Proving Temple's hypothesis for ¹A₁, ³B₂ and ³A₁ in He₃H⁵⁺ (75° rhombus, R = 1.25 bohr)

Two electrons move in the continuum around fixed nuclei: He(1), He(2), H and He(3) go round a rhombus of side R, whose angle at He(1) is 75°, where R = 1.25. In atomic units Ĥ = h₁ + h₂ + 1/r₁₂, with h = −∇²/2 − 2/r_He(1) − 2/r_He(2) − 1/r_H − 2/r_He(3). Energies omit the nuclear repulsion, 2·2/1.25 + 2·4/1.25 + 4/1.522 + 2/1.983 ≈ 13.237. The point group is C2v, with He(1) at (0, 0, 0.85), He(2) at (0, 0.76, −0.14), H at (0, 0, −1.13) and He(3) at (0, −0.76, −0.14). In each of the sectors ¹A₁ (totally symmetric), ³B₂ (transforming like y) and ³A₁, the levels are E₀ ≤ E₁ ≤ …, with each multiplet counted once. How much repulsion must a bound on E₁ keep for Temple's inequality to bound E₀?

Bounds are rounded outwards (lower ones and ρ down, upper ones up). Gaps and widths come from the printed numbers, and the gaps are rounded up.

For a normalized ψ of K symmetrized correlated Gaussians, λ = ⟨Ĥ⟩ is an upper bound and r = (Ĥ − λ)ψ is the residual. If λ < ρ ≤ E₁, then (Ĥ − E₀)(Ĥ − ρ) ≥ 0, which gives Temple's E₀ ≥ λ − ‖r‖²/(ρ − λ). Even with half its kinetic energy, h is certified to stay above −8.6. So with T the electrons' kinetic energy and any s > 0, Ĥ + c ≥ (T + s)/2 for c = 17.2 + s/2. Dividing the product by Ĥ + c discounts the residual's short wavelengths, and gives the weighted bound E₀ ≥ λ − μ(ρ + c)/(ρ − λ) for a certified μ ≥ 2⟨r|(T + s)⁻¹|r⟩. Both norms are rounded up far enough to cover the rounding of λ.

The states of h below −1.13 are counted by the eigenvalues above 1 of its Birman–Schwinger kernel. Expanding that in 2024 Sturmians, with a bound on the rest, shows that eigenvalue number 30 is at most 0.973, so there are only 29: 12×a₁ + 7×b₂ + 7×b₁ + 3×a₂. Gaussian orbitals |i⟩ approximate those, and 5×a₁ + 3×b₂ + b₁ + a₂ more, marked °, allow for correlation. Bounds on their residuals prove h ≥ Σ eᵢ|i⟩⟨i| − 1.13(1 − P), where P projects on all 39. These are the main ones used below, with their radius about the centre of charge, their mean inverse distance from each kind of centre (which shows where they sit) and their e:

orbital | √⟨r²⟩ | ⟨1/r_He(1)⟩ | ⟨1/r_He(2)⟩ | ⟨1/r_H⟩ | e
1a₁ | 0.890 | 1.33 | 1.25 | 0.78 | −6.471
1b₂ | 1.07 | 0.80 | 1.51 | 0.75 | −5.085
2a₁ | 1.14 | 1.67 | 0.94 | 0.86 | −4.850
3a₁ | 1.5 | 0.74 | 0.90 | 1.32 | −3.319
4a₁ | 1.8 | 0.69 | 0.70 | 0.55 | −2.901
2b₂ | 1.7 | 0.76 | 0.71 | 0.59 | −2.689
5a₁ | 1.9 | 0.65 | 0.64 | 0.56 | −2.404
3b₂ | 2.3 | 0.47 | 0.63 | 0.50 | −2.298
6a₁ | 2.4 | 0.63 | 0.49 | 0.50 | −2.198
8a₁ | 3.1 | 0.42 | 0.44 | 0.52 | −1.683
12a₁ | 4.2 | 0.36 | 0.31 | 0.31 | −1.290
15a₁° | 2.3 | 0.99 | 0.95 | 0.70 | −0.846
17a₁° | 2.5 | 1.30 | 0.68 | 0.58 | −0.414

Without repulsion a configuration has its bare energy, the sum of its e. A state with an electron outside P is only known to lie above −6.471 − 1.13 = −7.601, a ceiling on every bound from these orbitals. Bazley's projection restores part of the repulsion: by Cauchy–Schwarz, 1/r₁₂ is at least the operator that is (Q r₁₂ Q)⁻¹ on a set Q of configurations and 0 elsewhere, so that replacement lowers every level. A bound is set either by an eigenvalue of the matrix inside Q or by something left outside. Q starts from the lowest two configurations. Each later step adds the lowest one outside if that holds the bound down, and otherwise the one that gains most at that step. The first few give a certificate: with their bare energies D on a diagonal and a rounded matrix M ≥ Q r₁₂ Q, completing squares in D + M⁻¹ − x leaves as many negative ones as there are eigenvalues below x. That is done with the exact M⁻¹ and shown rounded, without terms under 0.0005, and rounding M and x can leave it a little below the table's row for the same configurations. The conclusions use each table's last row, and not these short certificates. Each table also shows how far below λ the two bounds on E₀ fall with that ρ, rounded up.

¹A₁ has 17·18/2 (a₁⊗a₁) + 10·11/2 (b₂⊗b₂) + 8·9/2 (b₁⊗b₁) + 4·5/2 (a₂⊗a₂) = 254 configurations. With K = 256 (98 s), λ = −11.8945164, ‖r‖² = 0.125, s = 2, c = 18.2 and μ = 1.18×10⁻⁵.

added to Q | its bare energy | ρ set by | ρ | ρ − λ | Temple gap | weighted gap
nothing |  | 1a₁ 2a₁ | −11.321 | 0.5735164 | 0.218 | 0.0001416
(1a₁)² | −6.471 − 6.471 = −12.942 | 1a₁ 2a₁ | −11.321 | 0.5735164 | 0.218 | 0.0001416
1a₁ 2a₁ | −6.471 − 4.850 = −11.321 | Q's matrix | −10.405 | 1.4895164 | 0.0840 | 0.0000618
1a₁ 6a₁ | −6.471 − 2.198 = −8.669 | Q's matrix | −10.387 | 1.5075164 | 0.0830 | 0.0000612
1a₁ 17a₁° | −6.471 − 0.414 = −6.885 | Q's matrix | −10.376 | 1.5185164 | 0.0824 | 0.0000608
1a₁ 12a₁ | −6.471 − 1.290 = −7.761 | Q's matrix | −10.365 | 1.5295164 | 0.0818 | 0.0000605
2a₁ 3a₁ | −4.850 − 3.319 = −8.169 | Q's matrix | −10.355 | 1.5395164 | 0.0812 | 0.0000602
all 254 |  | Q's matrix | −10.279 | 1.6155164 | 0.0774 | 0.0000579

Dropping the repulsion already gives ρ > λ. For the first three, with x = −10.388:

rows of M | rows of M⁻¹, to four decimals | diagonal of D + M⁻¹ − x
1.143  −0.055  −0.017 | 0.8773  0.0465  0.0111 | −1.6767
−0.055  1.096  −0.249 | 0.0465  0.9369  0.0977 | 0.0039
−0.017  −0.249  2.397 | 0.0111  0.0977  0.4274 | 2.1464

The quadratic form is about 2.146(v₃ + 0.005v₁ + 0.045v₂)² − 1.677(v₁ − 0.027v₂)² + 0.0008v₂². Outside Q nothing is below (1b₂)² at −10.170, so E₁ ≥ −10.388, against the table's −10.387.

³B₂ has 17·10 (a₁⊗b₂) + 8·4 (b₁⊗a₂) = 202 configurations. With K = 256 (100 s), λ = −10.8360551, ‖r‖² = 0.169, s = 5, c = 19.7 and μ = 8.10×10⁻⁶.

added to Q | its bare energy | ρ set by | ρ | ρ − λ | Temple gap | weighted gap
nothing |  | 1b₂ 2a₁ | −9.935 | 0.9010551 | 0.188 | 0.0000878
1a₁ 1b₂ | −6.471 − 5.085 = −11.556 | 1b₂ 2a₁ | −9.935 | 0.9010551 | 0.188 | 0.0000878
1b₂ 2a₁ | −5.085 − 4.850 = −9.935 | Q's matrix | −9.286 | 1.5500551 | 0.110 | 0.0000545
1b₂ 6a₁ | −5.085 − 2.198 = −7.283 | Q's matrix | −9.278 | 1.5580551 | 0.109 | 0.0000542
3a₁ 2b₂ | −3.319 − 2.689 = −6.008 | Q's matrix | −9.271 | 1.5650551 | 0.108 | 0.0000540
2a₁ 3b₂ | −4.850 − 2.298 = −7.148 | Q's matrix | −9.265 | 1.5710551 | 0.108 | 0.0000539
1b₂ 17a₁° | −5.085 − 0.414 = −5.499 | Q's matrix | −9.261 | 1.5750551 | 0.108 | 0.0000537
all 202 |  | Q's matrix | −9.227 | 1.6090551 | 0.106 | 0.0000528

Dropping the repulsion already gives ρ > λ. For the first three, with x = −9.279:

rows of M | rows of M⁻¹, to four decimals | diagonal of D + M⁻¹ − x
1.537  −0.054  0.012 | 0.6514  0.0227  −0.0010 | −1.6256
−0.054  1.542  −0.229 | 0.0227  0.6582  0.0597 | 0.0022
0.012  −0.229  2.522 | −0.0010  0.0597  0.4019 | 2.3979

The quadratic form is about 2.398(v₃ + 0.025v₂)² − 1.626(v₁ − 0.014v₂)² + 0.0010v₂². Outside Q nothing is below 1a₁ 2b₂ at −9.160, so E₁ ≥ −9.279, against the table's −9.278.

³A₁ has 17·16/2 (a₁⊗a₁) + 10·9/2 (b₂⊗b₂) + 8·7/2 (b₁⊗b₁) + 4·3/2 (a₂⊗a₂) = 215 configurations. With K = 256 (94 s), λ = −10.5911531, ‖r‖² = 0.155, s = 5, c = 19.7 and μ = 1.36×10⁻⁵.

added to Q | its bare energy | ρ set by | ρ | ρ − λ | Temple gap | weighted gap
nothing |  | 1a₁ 3a₁ | −9.790 | 0.8011531 | 0.194 | 0.0001683
1a₁ 2a₁ | −6.471 − 4.850 = −11.321 | 1a₁ 3a₁ | −9.790 | 0.8011531 | 0.194 | 0.0001683
1a₁ 3a₁ | −6.471 − 3.319 = −9.790 | 1a₁ 4a₁ | −9.372 | 1.2191531 | 0.128 | 0.0001153
1a₁ 4a₁ | −6.471 − 2.901 = −9.372 | Q's matrix | −9.190 | 1.4011531 | 0.111 | 0.0001021
1a₁ 8a₁ | −6.471 − 1.683 = −8.154 | Q's matrix | −9.180 | 1.4111531 | 0.110 | 0.0001014
1a₁ 15a₁° | −6.471 − 0.846 = −7.317 | Q's matrix | −9.176 | 1.4151531 | 0.110 | 0.0001012
3a₁ 4a₁ | −3.319 − 2.901 = −6.220 | Q's matrix | −9.171 | 1.4201531 | 0.110 | 0.0001009
all 215 |  | Q's matrix | −9.137 | 1.4541531 | 0.107 | 0.0000988

Dropping the repulsion already gives ρ > λ. For the first three, with x = −9.191:

rows of M | rows of M⁻¹, to four decimals | diagonal of D + M⁻¹ − x
1.524  −0.103  0.011 | 0.6589  0.0404  −0.0021 | −1.4711
−0.103  1.675  −0.078 | 0.0404  0.6006  0.0243 | 0.0016
0.011  −0.078  1.911 | −0.0021  0.0243  0.5243 | 0.3433

The quadratic form is about −1.471(v₁ − 0.027v₂ + 0.001v₃)² + 0.343(v₃ + 0.071v₂)² + 0.0010v₂². Outside Q nothing is below 1a₁ 5a₁ at −8.875, so E₁ ≥ −9.191, against the table's −9.190.

Below, E₀ is enclosed by λ and the smallest gap. Separate Ritz calculations bound E₁ from above. The width of E₀'s enclosure is given relative to the ionization energy (the ion's ground energy, from a separate trial function, less this level's upper bound: −6.470 + 11.894 = 5.424 for ¹A₁, −6.470 + 10.836 = 4.366 for ³B₂, −6.470 + 10.591 = 4.121 for ³A₁).

sector | leading configurations of E₀ → E₁ (uncertified) | E₀ | width | E₁ | E₁ − E₀
¹A₁ | (1a₁)² (97%) → 1a₁ 2a₁ (94%) | [−11.8945743, −11.8945164] | 0.0011% | [−10.279, −10.215] | [1.615, 1.680]
³B₂ | 1a₁ 1b₂ (over 99%) → 1b₂ 2a₁ (99%) | [−10.8361079, −10.8360551] | 0.0012% | [−9.227, −9.212] | [1.609, 1.625]
³A₁ | 1a₁ 2a₁ (over 99%) → 1a₁ 3a₁ (98%) | [−10.5912519, −10.5911531] | 0.0024% | [−9.137, −9.117] | [1.454, 1.475]

The second Ritz value of ψ's Gaussians, −9.207 in ³B₂ and −9.104 in ³A₁, is above E₁ and would be a false ρ. The lowest triplet is ³B₂, as the same methods give ³A₁ ≥ −10.5912519, ³B₁ ≥ −9.351 and ³A₂ ≥ −8.321.